Three qubits, and two modes with anisotropic and transverse coupling

With Pauli matrices X, Y, Z and untruncated oscillators a and b, in units of a's quantum,
H = Z₁ + Z₂ + 2Z₃ + a†a + 1.5b†b + [(0.6(X₁ − X₂ + X₃) + 0.3i(Y₁ − Y₂ + Y₃))a† + h.c.] + 0.5(X₁ + X₂ + X₃)(b + b†).
Bound the ground energy E from below, by sums of squares and by constraints on the ground state's moments.

Bounds are rounded outwards (lower ones down, upper ones up). Gaps and percentages come from the printed numbers, unless stated otherwise.

H is real and commutes with Z₁Z₂Z₃(−1)^(a†a + b†b). A Ritz state with up to 16 quanta gives E ≤ −5.09420654, which is S ≈ 1.09 below the uncoupled level at −4.000. Dropping the squares A†A with A = 0.6(X₁ − X₂ + X₃) + 0.3i(Y₁ − Y₂ + Y₃) + a and 1.5A†A with A = (1/3)(X₁ + X₂ + X₃) + b leaves −1.85 + 1.36(Z₁ + Z₂) + 2.36Z₃ + (29/75)(X₁X₂ + X₂X₃) + 0.18(Y₁Y₂ − Y₁Y₃ + Y₂Y₃) − (79/75)X₁X₃, so E ≥ −7.0597, a gap of 1.8 S.

Any other squares A†A may be dropped too, if what remains acts on the qubits alone. Letting A combine a, a†, b, b† and qubit operators of the same symmetry gives −5.2818, closing 90% of that gap. Further terms in A, the best pair first, with the runners-up in brackets:
X₁X₃a and X₁X₃a†: −5.1787, 96% closed (in their place, the pair with Z₁a would reach about −5.1854 and that with X₂X₃a −5.1970).
Z₂Z₃a and Z₂Z₃a†: −5.1372, 98% closed (in their place, the pair with Z₂a would reach about −5.1380 and that with X₁Z₂X₃a −5.1394).
X₁X₃b and X₁X₃b†: −5.1249, 98% closed (in their place, the pair with X₁X₂b would reach about −5.1252 and that with X₂X₃b −5.1257).
iX₁Y₂Z₃a and iX₁Y₂Z₃a†: −5.1161, 99% closed (in their place, the pair with X₂X₃b would reach about −5.1174 and that with X₂X₃a −5.1174).
Z₁a and Z₁a†: −5.1084, 99% closed (in their place, the pair with iY₁X₃a would reach about −5.1087 and that with Z₃a −5.1093).

Pruned and rounded, such a certificate is H = R + Σ Qᵢⱼvᵢ†vⱼ, with Q positive semidefinite and given by its lower triangle:
v = (X₁, iY₁, X₂, iY₂, X₃, iY₃, a, a†, b),
Q = [0.529; −0.139, 0.136; −0.194, 0.167, 0.539; 0.155, −0.141, −0.183, 0.148; 0.527, −0.184, −0.21, 0.2, 0.554; −0.237, 0.17, 0.265, −0.18, −0.281, 0.233; 0.28, 0.034, −0.23, −0.021, 0.202, −0.048, 0.467; 0.32, −0.266, −0.37, 0.279, 0.398, −0.348, 0, 0.533; 0.5, 0, 0.5, 0, 0.5, 0, 0, 0, 1.5].
Expanding reproduces H's terms with oscillators, for example:
X₁a: 0.28 + 0.32 = 0.6
iY₁a: −0.034 − 0.266 = −0.3
X₂a: −0.23 − 0.37 = −0.6
iY₂a: 0.021 + 0.279 = 0.3
X₃a: 0.202 + 0.398 = 0.6
iY₃a: 0.048 − 0.348 = −0.3
X₁b: 0.5
X₂b: 0.5
X₃b: 0.5
a†a: 0.467 + 0.533 = 1
What remains is R = −2.672 + 0.722Z₁ + 0.634Z₂ + 1.438Z₃ + 0.388X₁X₂ + 0.282Y₁Y₂ − 1.054X₁X₃ − 0.34Y₁Y₃ + 0.42X₂X₃ + 0.36Y₂Y₃, whose lowest eigenvalue gives E ≥ −5.625. This short version closes 73% of the first gap.

Allowing every A that is linear in the oscillators is the same as minimizing ⟨H⟩ over moments of degree 2 with all ⟨A†A⟩ ≥ 0, and gives −5.0972. An eigenstate also has ⟨[H, O]⟩ = 0, which that optimum violates. Of the most violated cases, these four gain most, with shares from unrounded bounds:
[H, X₁Y₂Y₃a] = −0.3i(X₁Y₂ − X₁Y₃) − 0.6Y₂Y₃ + 0.6i(X₁Y₂Z₃ − X₁Z₂Y₃) + 0.3Z₁Y₂Y₃ − 2i(X₁X₂Y₃a − Y₁Y₂Y₃a) − 4iX₁Y₂X₃a − X₁Y₂Y₃a + 1.2i(X₁Y₂Z₃a² + X₁Y₂Z₃a†a − X₁Z₂Y₃a² − X₁Z₂Y₃a†a) − 0.6(Z₁Y₂Y₃a² − Z₁Y₂Y₃a†a) + i(X₁Y₂Z₃ab + X₁Y₂Z₃b†a + X₁Z₂Y₃ab + X₁Z₂Y₃b†a) has the mean −0.024. Imposed alone, it closes 2.7% of what is left.
[H, Z₁X₂a] = 0.6Z₁ − 0.3(X₁X₂ + Z₁Z₂) − 0.6iY₁X₂ − 0.6Z₁X₂X₃ − 0.3iZ₁X₂Y₃ − Z₁X₂a + 2iZ₁Y₂a + 0.6(X₁X₂a² − X₁X₂a†a + Z₁Z₂a² − Z₁Z₂a†a) − 1.2i(Y₁X₂a² + Y₁X₂a†a) − i(Y₁X₂ab + Y₁X₂b†a) has the mean −0.016. Imposed alone, it closes 2.1% of what is left.
[H, X₂Z₃a] = 0.6Z₃ − 0.3(X₂X₃ + Z₂Z₃) − 0.6iX₂Y₃ − 0.6X₁X₂Z₃ − 0.3iY₁X₂Z₃ − X₂Z₃a + 2iY₂Z₃a + 0.6(X₂X₃a² − X₂X₃a†a + Z₂Z₃a² − Z₂Z₃a†a) − 1.2i(X₂Y₃a² + X₂Y₃a†a) − i(X₂Y₃ab + X₂Y₃b†a) has the mean −0.015. Imposed alone, it closes 2.1% of what is left.
[H, Y₁Y₂X₃a] = −0.6Y₁Y₂ + 0.3i(Y₁X₃ − Y₂X₃) + 0.3Y₁Y₂Z₃ − 0.6i(Y₁Z₂X₃ − Z₁Y₂X₃) − 2i(X₁Y₂X₃a + Y₁X₂X₃a) − Y₁Y₂X₃a + 4iY₁Y₂Y₃a − 0.6(Y₁Y₂Z₃a² − Y₁Y₂Z₃a†a) − 1.2i(Y₁Z₂X₃a² + Y₁Z₂X₃a†a − Z₁Y₂X₃a² − Z₁Y₂X₃a†a) + i(Y₁Z₂X₃ab + Y₁Z₂X₃b†a + Z₁Y₂X₃ab + Z₁Y₂X₃b†a) has the mean −0.017. Imposed alone, it closes 1.4% of what is left.
A ground state has ⟨O†[H, O]⟩ ≥ 0 as well, since O cannot lower its energy. The cases that limit the fourth moments are
O = a²: ⟨1.2(X₁a†²a − X₂a†²a + X₃a†²a) + 0.6i(Y₁a†²a − Y₂a†²a + Y₃a†²a) + 2a†²a²⟩ ≤ 0.
O = ab: ⟨0.5(X₁a†b†a + X₂a†b†a + X₃a†b†a) + 0.6(X₁a†b†b − X₂a†b†b + X₃a†b†b) + 0.3i(Y₁a†b†b − Y₂a†b†b + Y₃a†b†b) + 2.5a†b†ab⟩ ≤ 0.
O = b²: ⟨X₁b†²b + X₂b†²b + X₃b†²b + 3b†²b²⟩ ≤ 0.

In the table O runs over the products whose commutator fits the degree, and ⟨Oᵢ†[H, Oⱼ]⟩ is a positive matrix.
constraints | moments | lower bound | gap/S | time
degree 2: squares | 251 | −5.0972 | 0.0027 | 0.1 s
and [H, O] | 251 | −5.09476 | 5.1e-4 | 0.1 s
and O†[H, O] | 251 | −5.09476 | 5.1e-4 | 0.4 s
degree 4: squares alone | 1143 | −5.0972 | 0.0027 | 5 s
and O†[H, O] for O = a², ab, b² | 1143 | −5.0956 | 0.0013 | 5 s
and [H, O] | 1143 | −5.09431 | 9.5e-5 | 6 s
and O†[H, O] | 1143 | −5.09420658* | 3.7e-8 | 50 s
*Proved, but the solver was too inaccurate to tell whether these constraints give more.
Squares of degree 4 alone gain nothing, as their quartic terms cannot cancel. The solver's residuals are bounded with the ground state's ‖aᵏψ‖ ≤ 2.7ᵏ and ‖bᵏψ‖ ≤ 1, which follow from taking those powers for O. Maximizing ⟨H⟩ under the last row's constraints gives E ≤ −5.0942002 with no trial state.

With ⟨H⟩ held below the Ritz bound, the sixth row encloses these moments of the equal mixture of ground states:
moment | first row's optimum (uncertified) | proved
⟨Z₁⟩ | −0.630 | [−0.638, −0.635]
⟨Z₂⟩ | −0.712 | [−0.7169, −0.7159]
⟨Z₃⟩ | −0.804 | [−0.8089, −0.8079]
⟨X₁a⟩ | −0.803 | [−0.784, −0.778]
⟨iY₁a⟩ | 0.169 | [0.1683, 0.1692]
⟨X₂a⟩ | 0.711 | [0.692, 0.697]
⟨iY₂a⟩ | −0.189 | [−0.1880, −0.1875]
⟨X₃a⟩ | −0.632 | [−0.616, −0.611]
⟨iY₃a⟩ | 0.131 | [0.1302, 0.1305]